Moment hierarchy for the spin-2 Heisenberg model on the triangular kagome lattice, J = (1, 1)

Spins 2 sit on the infinite triangular kagome lattice (a kagome lattice with a small triangle set into each triangle). Its 2D cell has nine sites (A1 to A3, B1 to B6), and B5(0,−1) is B5 shifted by (0,−1) cells. Each cell's 18 bonds form two symmetry classes:
class 1, J₁ = 1: A1–B1, A1–B3, A1–B5(0,−1), A1–B6(0,−1), A2–B1, A2–B2, A2–B4, A2–B5, A3–B2, A3–B3, A3–B4(−1,0), A3–B6(−1,0) (making a connected net)
class 2, J₂ = 1: B1–B2, B1–B3, B2–B3, B4–B5, B4–B6, B5–B6 (making triangles)
H = Σ J Sᵢ·Sⱼ counts each bond once, with ħ = 1. Bound the ground-state energy per site, e.

Bounds and proved ranges are rounded outwards (lower ends down, upper ends up). Gaps and percentages come from the printed numbers.

Let c₁, c₂ be the means of ⟨S·S⟩ over each class. Then e = (4/3)c₁ + (2/3)c₂. Adding angular momenta shows 2c₁ + c₂ ≥ −9 on a triangle (A2, B1, B2). Multiplying by 2/3 gives e ≥ −6.0000.

Any state bounds e from above. These repeat a unit along the given cell vectors, perhaps with commuting or disjoint gates on top, so that interval arithmetic can evaluate them on the infinite lattice.
optimized unit | repeated by | e ≤
nine unentangled spins | (1,0) (0,1) | −4 + 10⁻⁶
nine spins with 18 commuting gates exp(−iθSᶻSᶻ), one a bond, in local axes | (1,0) (0,1) | −4.5130
three 6-site clusters | (1,0) (1,−2) | −4.4726
one 6-site and one 3-site cluster joined by three 2-site gates | (1,0) (0,1) | −4.6066

The matrix ⟨P†Q⟩ over any list of operators is positive semidefinite in every state. A ground state averaged over symmetries keeps its energy, so entries can be equated under translations and 12 point operations, and many vanish or coincide by spin symmetries and time reversal. Optimizing over the remaining entries, or moments, is a semidefinite program, whose dual certificate is verified in interval arithmetic. Lists are centred on A1 and B1, with 1 included, and reach is the sum of an operator's sites' distances from the centre, in bonds. For example, with A1, B1, B3 as sites 0 to 2, the matrix's real part, summed over components, includes
P \ Q | S₀ | S₁ | S₂ | iS₀×S₁ | iS₀×S₂
S₀ | 6 | c₁ | c₁ | −c₁ | −c₁
S₁ | c₁ | 6 | c₂ | c₁ | 0
S₂ | c₁ | c₂ | 6 | 0 | c₁
iS₀×S₁ | −c₁ | c₁ | 0 | 36 − c₁ − ⟨(S₀·S₁)²⟩ | 6c₂ − Re⟨(S₀·S₁)(S₀·S₂)⟩
iS₀×S₂ | −c₁ | 0 | c₁ | 6c₂ − Re⟨(S₀·S₁)(S₀·S₂)⟩ | 36 − c₁ − ⟨(S₀·S₂)²⟩

rung | operators added (how many at each centre) | moments | e ≥ | relative gap to −4.6066 | uncertified c₁, c₂ | seconds
1 | Sᵢ to reach 1 (5+5) | 6 | −6.0001 | 30% | −3.00, −2.99 | <0.1
2 | Sᵢ to reach 5 (47+45) | 86 | −6.0001 | 30% | −3.01, −2.99 | <0.1
3 | Sᵢ·Sⱼ on bonds to reach 6 (30+30) | 178 | −6.0001 | 30% | −3.00, −3.00 | 0.1
4 | Sᵢ×Sⱼ on bonds to reach 6 (30+30) | 343 | −5.1145 | 11% | −2.80, −2.08 | 0.2
5 | rank-2 SᵢSⱼ on bonds to reach 6 (30+30) | 343 | −5.1145 | 11% | −2.80, −2.08 | 0.3
6 | products of spins two steps apart to reach 3 (42+42) | 667 | −5.0810 | 10% | −2.80, −2.01 | 0.7
7 | three-spin products to reach 3 (56+56) | 1323 | −4.9512 | 7.5% | −2.68, −2.06 | 2
8 | Sᵢ·Sⱼ on bonds to reach 8 (54+48); Sᵢ×Sⱼ on bonds to reach 12 (126+117); rank-2 SᵢSⱼ on bonds to reach 8 (54+48); products of spins two steps apart to reach 9 (264+240); three-spin products to reach 7 (184+164) | 6918 | −4.9362 | 7.2% | −2.68, −2.05 | 130
Rank 2 is the symmetric traceless part of the tensor product, and pairs two steps apart get all three products. Three-spin products live on connected triples, as Sᵢ(Sⱼ·Sₖ) and Sᵢ·(Sⱼ×Sₖ). Here and below, a list inherits the bound of any list that it contains, where that is higher than its own solve gave.

Starting from rung 7's −4.9512, each group of operators is either dropped or extended by one shell, and the extensions' gains were used to choose rung 8:
operators | e ≥ if dropped | next reach (how many) | moments | e ≥ if extended
Sᵢ | −4.9737 | 6 (69+66) | 1565 | −4.9512
Sᵢ·Sⱼ on bonds | −4.9725 | 7 (46+42) | 1412 | −4.9511
Sᵢ×Sⱼ on bonds | −5.0284 | 7 (46+42) | 1501 | −4.9482
rank-2 SᵢSⱼ on bonds | −4.9512 | 7 (46+42) | 1590 | −4.9512
products of spins two steps apart | −4.9666 | 4 (72+72) | 1523 | −4.9490
three-spin products | −5.0810 | 4 (80+84) | 1687 | −4.9475
Dropping three-spin products costs most, 0.1298 or 38% of that rung's gap. Of the extensions that were run, that of three-spin products gains most, 0.0037 or 1.1% of that rung's gap.

Rung 8 raises the −6.0000 worked out above to −4.9362, with a separate certificate that isn't printed. So −4.9362 ≤ e ≤ −4.6066, which is 0.6066 to 0.9362 below the unentangled state's −4. Minimizing and maximizing a mean under rung 7 and e ≤ −4.6066 bounds it too.
symmetry-averaged mean | rung 8, uncertified | best trial state | proved range
c₁ | −2.678 | −2.307 | −3.413 to −2.093
c₂ | −2.049 | −2.295 | −2.722 to −0.085
S·S on A1–B2 (2 steps) | 2.786 | not run | −0.556 to 3.995
S·S on A1–A2 (2 steps) | −0.475 | not run | −2.352 to 2.913
S·S on A1–B4 (3 steps) | 0.287 | not run | ≥ −3.581
S·S on A1–B5 (3 steps) | 0.285 | not run | ≥ −3.591
S·S on A1–B6 (4 steps) | −0.555 | not run | not run

At other values of J₂, rung 7 and a state with commuting gates, its repeating unit and angles chosen afresh for each row, give these bounds, beside the rung's uncertified means:
J₂ | e ≥ | e ≤ | relative gap | c₁ | c₂ | S·S on A1–B2
0.25 | −5.2615 | −5.1497 | 2.2% | −4.42 | 3.80 | −3.46
0.5 | −4.6588 | −4.5054 | 3.4% | −4.06 | 2.28 | −2.20
0.75 | −4.6564 | −4.2255 | 10% | −2.99 | −1.34 | 1.58
1.25 | −5.3192 | −4.8898 | 8.8% | −2.54 | −2.32 | 3.35
1.5 | −5.7157 | −5.2736 | 8.4% | −2.46 | −2.43 | 3.54
2 | −6.5456 | −6.0554 | 8.1% | −2.37 | −2.53 | 3.65